Is Seidl's plan optimal for four electrons with a softened Coulomb repulsion?

On a continuous line, the unit cells from x = 0 to 12 have constant densities ρ = A 0.95, B 0.75, C 0.6, D 0.45, E 0.35, F 0.25, G 0.2, H 0.15, J 0.1, K 0.1, L 0.05, M 0.05. Pairs at distance d repel with w = 1/√(d² + 16). V is the least mean repulsion of any plan, a joint distribution of the 4 positions with density ρ.

Bounds on V are rounded outwards (lower ones down, upper ones up), and percentages come from the printed numbers. Numbers after “at least” are rounded down, and those after “within” up, as is the constant κ.

With ∫xρ = 12.95 and ∫x²ρ ≈ 71.43, the mean d² of a pair is at most (2/3)(71.43 − 167.7/4) ≈ 19.7, which would need a fixed centre of mass. As w is falling and convex in d², V ≥ 1.004.

The running totals of ρ are 0.95, 1.7, 2.3, 2.75, 3.1, 3.35, 3.55, 3.7, 3.8, 3.9, 3.95, 4. Seidl's plan puts particles where they reach t, t + 1, t + 2 and t + 3, for t uniform in (0, 1), moving linearly through
t | positions | repulsion, at the unrounded positions
0 | 0, 1.07, 2.5, 4.71 | 1.254
0.1 | 0.11, 1.2, 2.67, 5 | 1.242
0.3 | 0.32, 1.47, 3, 5.8 | 1.203
0.35 | 0.37, 1.53, 3.11, 6 | 1.193
0.55 | 0.58, 1.8, 3.56, 7 | 1.143
0.7 | 0.74, 2, 3.89, 8 | 1.094
0.75 | 0.79, 2.08, 4, 8.5 | 1.072
0.8 | 0.84, 2.17, 4.14, 9 | 1.050
0.9 | 0.95, 2.33, 4.43, 10 | 1.009
0.95 | 1, 2.42, 4.57, 11 | 0.973
1 | 1.07, 2.5, 4.71, 12 | 0.942
Integrating over t gives V ≤ 1.137794. The plan would be optimal if w were convex in d, but w is concave below d ≈ 2.83. The tangent at d = 5.09 stays under w down to 0, and using it on that stretch makes w convex and gives V ≥ 1.102143. The two differ because neighbours come within 1.07.

A plan on cell centres becomes a continuous one, with the same distances, when all particles slide together across their cells. This one gives V ≤ 1.1386:
probability | cells | d | repulsion, rounded
0.25 | ABDF | 1, 3, 5, 2, 4, 2 | 0.2425 + 0.2000 + 0.1562 + 0.2236 + 0.1768 + 0.2236 = 1.2227
0.15 | ABDG | 1, 3, 6, 2, 5, 3 | 0.2425 + 0.2000 + 0.1387 + 0.2236 + 0.1562 + 0.2000 = 1.1610
0.05 | ABDK | 1, 3, 9, 2, 8, 6 | 0.2425 + 0.2000 + 0.1015 + 0.2236 + 0.1118 + 0.1387 = 1.0181
0.1 | ABEE | 1, 4, 4, 3, 3, 0 | 0.2425 + 0.1768 + 0.1768 + 0.2000 + 0.2000 + 0.2500 = 1.2461
0.05 | ABEK | 1, 4, 9, 3, 8, 5 | 0.2425 + 0.1768 + 0.1015 + 0.2000 + 0.1118 + 0.1562 = 0.9888
0.05 | ABEL | 1, 4, 10, 3, 9, 6 | 0.2425 + 0.1768 + 0.0928 + 0.2000 + 0.1015 + 0.1387 = 0.9523
0.05 | ACCG | 2, 2, 6, 0, 4, 4 | 0.2236 + 0.2236 + 0.1387 + 0.2500 + 0.1768 + 0.1768 = 1.1895
0.15 | ACCH | 2, 2, 7, 0, 5, 5 | 0.2236 + 0.2236 + 0.1240 + 0.2500 + 0.1562 + 0.1562 = 1.1336
0.1 | ACCJ | 2, 2, 8, 0, 6, 6 | 0.2236 + 0.2236 + 0.1118 + 0.2500 + 0.1387 + 0.1387 = 1.0864
0.05 | BBEM | 0, 3, 10, 3, 10, 7 | 0.2500 + 0.2000 + 0.0928 + 0.2000 + 0.0928 + 0.1240 = 0.9596

For a lower bound, take any plan and round each coordinate up or down at random, independently and without bias, to a mesh of spacing h. That adds a variance of h²/6 on average, so if w″ ≤ κ the repulsion rises by at most κh²/6 for each pair, or κh² in all. Here w″ peaks at d² = 24, and κ = 0.00317 suffices. Whatever the plan, each cell's weight goes equally to its ends, giving node occupations m. So for any potential u on the nodes, the rounded plan costs at least the mesh bound, Σmu + min(repulsion − Σu), minimized over all their configurations. For h = 1, with an optimal u rounded:
x = 0, 1, 2, 3, 4, 5, 6, 7, 8, 9, 10, 11, 12: m = 0.475, 0.85, 0.675, 0.525, 0.4, 0.3, 0.225, 0.175, 0.125, 0.1, 0.075, 0.05, 0.025; u = 0.2988, 0.3536, 0.3804, 0.3816, 0.3556, 0.3167, 0.2542, 0.1957, 0.1454, 0.1004, 0.0619, 0.0283, 0
Rounded down, Σmu is 1.26256 and the minimum is −0.13352, with particles at 0, 3, 3 and 9.

Finer meshes, with upper bounds from sliding plans across cells of side h (the best of which stands for V in gap/V), give
h | nodes | mesh bound | κh², rounded up | V ≥ | V ≤ | gap/V | time
1 | 13 | 1.1290 | 0.0032 | 1.1258 | 1.1386 | 1.1% | 0.02 s
1/2 | 25 | 1.1328 | 0.0008 | 1.1320 | 1.1352 | 0.28% | 0.03 s
1/4 | 49 | 1.13376 | 0.00020 | 1.13356 | 1.13435 | 0.070% | 0.2 s
1/8 | 97 | 1.134010 | 0.000050 | 1.133960 | 1.134151 | 0.017% | 2 s

In the finest mesh plan, particles can coincide, and the centre of mass has variance 0.34, against 0.65 in Seidl's. A particle's mean distance to its nearest neighbour, by its cell, is (uncertified)
cell | A | B | C | D | E | F | G | H | J | K | L | M
Seidl's plan | 1.21 | 1.18 | 1.42 | 1.73 | 2.12 | 2.62 | 3.17 | 3.78 | 4.49 | 5.21 | 6.00 | 6.86
mesh plan | 1.20 | 0.70 | 0.52 | 1.68 | 1.15 | 2.04 | 3.82 | 4.41 | 4.94 | 5.59 | 6.38 | 7.23

The best of these bounds are 1.133960 ≤ V ≤ 1.134151, so Seidl's plan is too high by at least 0.32%. Changing the range in w = 1/√(d² + s), and taking the better of the mesh h = 1/8 and the bounds from Seidl's plan:
s | V ≥ | V ≤ | Seidl's plan | which is
1 | 2.0914 | 2.0926 | 2.0926 | within 0.058%, but not proved optimal
6.25 | 1.497153 | 1.497666 | 1.499075 | too high by at least 0.094%
42.25 | 0.79634 | 0.79642 | 0.79986 | too high by at least 0.43%
144 | 0.47264 | 0.47266 | 0.47406 | too high by at least 0.29%